A Robin wall in a cubic potential

(a) A particle on x > 0, with ψ′(0) = (3/2)ψ(0), has H = −d²/dx² + V with V = x³/2 (ħ²/2m = 1). Enclose its lowest energy E₀.
(b) As in (a), with V = x³.
(c) As in (a), with V = 4x³.

Bounds are rounded outwards (lower ones down, upper ones up). Gaps and percentages come from the rounded numbers as printed.

(a) The energy is ∫(ψ′² + Vψ²) + (3/2)ψ(0)². Completing the square with any W gives ∫((ψ′ + Wψ)² + Uψ²), with U = V + W′ − W², plus a boundary term. The boundary term is (W(0) + 3/2)ψ(0)², so W(0) = −3/2 gives E₀ ≥ inf U.

With W = ax − 3/2, inf U is largest near a = 1.82. For W = 3x/2 − 3/2, U = x³/2 + 3/2 − (9x²/4 − 9x/2 + 9/4), and
  U + 3/4 = x³/2 − 9x²/4 + 9x/2 = (1/2)x(x − 3)² + 3x²/4 ≥ 0
so E₀ ≥ −3/4 = −0.75.

With W = ax/(x + 2) − 3/2, inf U is largest near a = 6.57. For W = 13x/(2(x + 2)) − 3/2, U = x³/2 + 13/(x + 2)² − (5x − 3)²/(x + 2)², and
  (x + 2)²(U − 1) = x⁵/2 + 2x⁴ + 2x³ − 26x² + 26x = x(x − 3/2)²(x²/2 + 7x/2 + 91/8) + x²/4 + 13x/32 ≥ 0
so E₀ ≥ 1.

Upper bound. In this form of the energy a trial state needs no condition at 0. Take ψ = (1 + 4x)φ with φ = e^(−3x/2), so that ψ′/φ = 5/2 − 6x. Averaging over the normalized φ², ⟨xⁿ⁺¹⟩/⟨xⁿ⟩ = (n + 1)/3, so ⟨x⟩ = 1/3, ⟨x²⟩ = 2/9, ⟨x³⟩ = 2/9, ⟨x⁴⟩ = 8/27 and ⟨x⁵⟩ = 40/81. Then
  norm = ⟨16x² + 8x + 1⟩ = 32/9 + 8/3 + 1 = 65/9
  kinetic = ⟨36x² − 30x + 25/4⟩ = 8 − 10 + 25/4 = 17/4
  potential = ⟨8x⁵ + 4x⁴ + x³/2⟩ = 320/81 + 32/27 + 1/9 = 425/81
Also ψ(0)²/∫φ² = 3, so E₀ ≤ (17/4 + 425/81 + 9/2)/(65/9) = 907/468 < 1.94.

Take ψ = (1 + 3x + 10x²)φ with φ = e^(−5x/2), so that ψ′/φ = −25x² + 25x/2 + 1/2. Averaging over the normalized φ², ⟨xⁿ⁺¹⟩/⟨xⁿ⟩ = (n + 1)/5, so ⟨x⟩ = 1/5, ⟨x²⟩ = 2/25, ⟨x³⟩ = 6/125, ⟨x⁴⟩ = 24/625, ⟨x⁵⟩ = 24/625, ⟨x⁶⟩ = 144/3125 and ⟨x⁷⟩ = 1008/15625. Then
  norm = ⟨100x⁴ + 60x³ + 29x² + 6x + 1⟩ = 96/25 + 72/25 + 58/25 + 6/5 + 1 = 281/25
  kinetic = ⟨625x⁴ − 625x³ + 525x²/4 + 25x/2 + 1/4⟩ = 24 − 30 + 21/2 + 5/2 + 1/4 = 29/4
  potential = ⟨50x⁷ + 30x⁶ + 29x⁵/2 + 3x⁴ + x³/2⟩ = 2016/625 + 864/625 + 348/625 + 72/625 + 3/125 = 663/125
Also ψ(0)²/∫φ² = 5, so E₀ ≤ (29/4 + 663/125 + 15/2)/(281/25) = 10027/5620 < 1.79.

So 1.00 ≤ E₀ ≤ 1.79, a gap of 46% of the zero-point energy. Numerically (uncertified) E₀ ≈ 1.699. On the same scale the lower bounds −0.75 and 1.00 miss it by 144% and 41%, and the upper bounds 1.94 and 1.79 by 14% and 5.4%.

(b) The boundary term is (W(0) + 3/2)ψ(0)², so W(0) = −3/2 gives E₀ ≥ inf U.

With W = ax − 3/2, inf U is largest near a = 2.29. For W = 2x − 3/2, U = x³ + 2 − (4x² − 6x + 9/4), and
  U + 1/4 = x³ − 4x² + 6x = x(x − 2)² + 2x ≥ 0
so E₀ ≥ −1/4 = −0.25.

With W = ax/(x + 2) − 3/2, inf U is largest near a = 7.47. For W = 22x/(3(x + 2)) − 3/2, U = x³ + 44/(3(x + 2)²) − (35x − 18)²/(36(x + 2)²), and
  (x + 2)²(U − 17/12) = x⁵ + 4x⁴ + 4x³ − 319x²/9 + 88x/3 = x²(x − 1)²(x + 6) + 15x(x − 373/270)² + 3431x/4860 ≥ 0
so E₀ ≥ 17/12 > 1.41.

Upper bound. Take ψ = (1 + 5x)φ with φ = e^(−2x), so that ψ′/φ = 3 − 10x. Averaging over the normalized φ², ⟨xⁿ⁺¹⟩/⟨xⁿ⟩ = (n + 1)/4, so ⟨x⟩ = 1/4, ⟨x²⟩ = 1/8, ⟨x³⟩ = 3/32, ⟨x⁴⟩ = 3/32 and ⟨x⁵⟩ = 15/128. Then
  norm = ⟨25x² + 10x + 1⟩ = 25/8 + 5/2 + 1 = 53/8
  kinetic = ⟨100x² − 60x + 9⟩ = 25/2 − 15 + 9 = 13/2
  potential = ⟨25x⁵ + 10x⁴ + x³⟩ = 375/128 + 15/16 + 3/32 = 507/128
Also ψ(0)²/∫φ² = 4, so E₀ ≤ (13/2 + 507/128 + 6)/(53/8) = 2107/848 < 2.49.

Take ψ = (1 + 4x + 21x²/2)φ with φ = e^(−5x/2), so that ψ′/φ = −105x²/4 + 11x + 3/2. Averaging over the normalized φ², ⟨xⁿ⁺¹⟩/⟨xⁿ⟩ = (n + 1)/5, so ⟨x⟩ = 1/5, ⟨x²⟩ = 2/25, ⟨x³⟩ = 6/125, ⟨x⁴⟩ = 24/625, ⟨x⁵⟩ = 24/625, ⟨x⁶⟩ = 144/3125 and ⟨x⁷⟩ = 1008/15625. Then
  norm = ⟨441x⁴/4 + 84x³ + 37x² + 8x + 1⟩ = 2646/625 + 504/125 + 74/25 + 8/5 + 1 = 8641/625
  kinetic = ⟨11025x⁴/16 − 1155x³/2 + 169x²/4 + 33x + 9/4⟩ = 1323/50 − 693/25 + 169/50 + 33/5 + 9/4 = 1097/100
  potential = ⟨441x⁷/4 + 84x⁶ + 37x⁵ + 8x⁴ + x³⟩ = 111132/15625 + 12096/3125 + 888/625 + 192/625 + 6/125 = 199362/15625
Also ψ(0)²/∫φ² = 5, so E₀ ≤ (1097/100 + 199362/15625 + 15/2)/(8641/625) < 2.26.

So 1.41 ≤ E₀ ≤ 2.26, a gap of 40% of the zero-point energy. Numerically (uncertified) E₀ ≈ 2.150. On the same scale the lower bounds −0.25 and 1.41 miss it by 112% and 34%, and the upper bounds 2.49 and 2.26 by 16% and 5.1%.

(c) The boundary term is (W(0) + 3/2)ψ(0)², so W(0) = −3/2 gives E₀ ≥ inf U.

With W = ax − 3/2, inf U is largest near a = 3.63. For W = 7x/2 − 3/2, U = 4x³ + 7/2 − (49x²/4 − 21x/2 + 9/4), and
  U − 5/4 = 4x³ − 49x²/4 + 21x/2 = 4x(x − 49/32)² + 287x/256 ≥ 0
so E₀ ≥ 5/4 = 1.25.

With W = ax/(x + 2) − 3/2, inf U is largest near a = 9.97. For W = 10x/(x + 2) − 3/2, U = 4x³ + 20/(x + 2)² − (17x − 6)²/(4(x + 2)²), and
  (x + 2)²(U − 43/16) = 4x⁵ + 16x⁴ + 16x³ − 1199x²/16 + 161x/4 + 1/4 = (x − 7/8)²(4x³ + 23x² + 851x/16 + 16/49) + 321x²/1568 + 715x/7168 ≥ 0
so E₀ ≥ 43/16 > 2.68.

Upper bound. Take ψ = (1 + 11x/2)φ with φ = e^(−5x/2), so that ψ′/φ = 3 − 55x/4. Averaging over the normalized φ², ⟨xⁿ⁺¹⟩/⟨xⁿ⟩ = (n + 1)/5, so ⟨x⟩ = 1/5, ⟨x²⟩ = 2/25, ⟨x³⟩ = 6/125, ⟨x⁴⟩ = 24/625 and ⟨x⁵⟩ = 24/625. Then
  norm = ⟨121x²/4 + 11x + 1⟩ = 121/50 + 11/5 + 1 = 281/50
  kinetic = ⟨3025x²/16 − 165x/2 + 9⟩ = 121/8 − 33/2 + 9 = 61/8
  potential = ⟨121x⁵ + 44x⁴ + 4x³⟩ = 2904/625 + 1056/625 + 24/125 = 816/125
Also ψ(0)²/∫φ² = 5, so E₀ ≤ (61/8 + 816/125 + 15/2)/(281/50) = 21653/5620 < 3.86.

So 2.68 ≤ E₀ ≤ 3.86, a gap of 34% of the zero-point energy. Numerically (uncertified) E₀ ≈ 3.428. On the same scale the lower bounds 1.25 and 2.68 miss it by 64% and 22%, and the upper by 13%.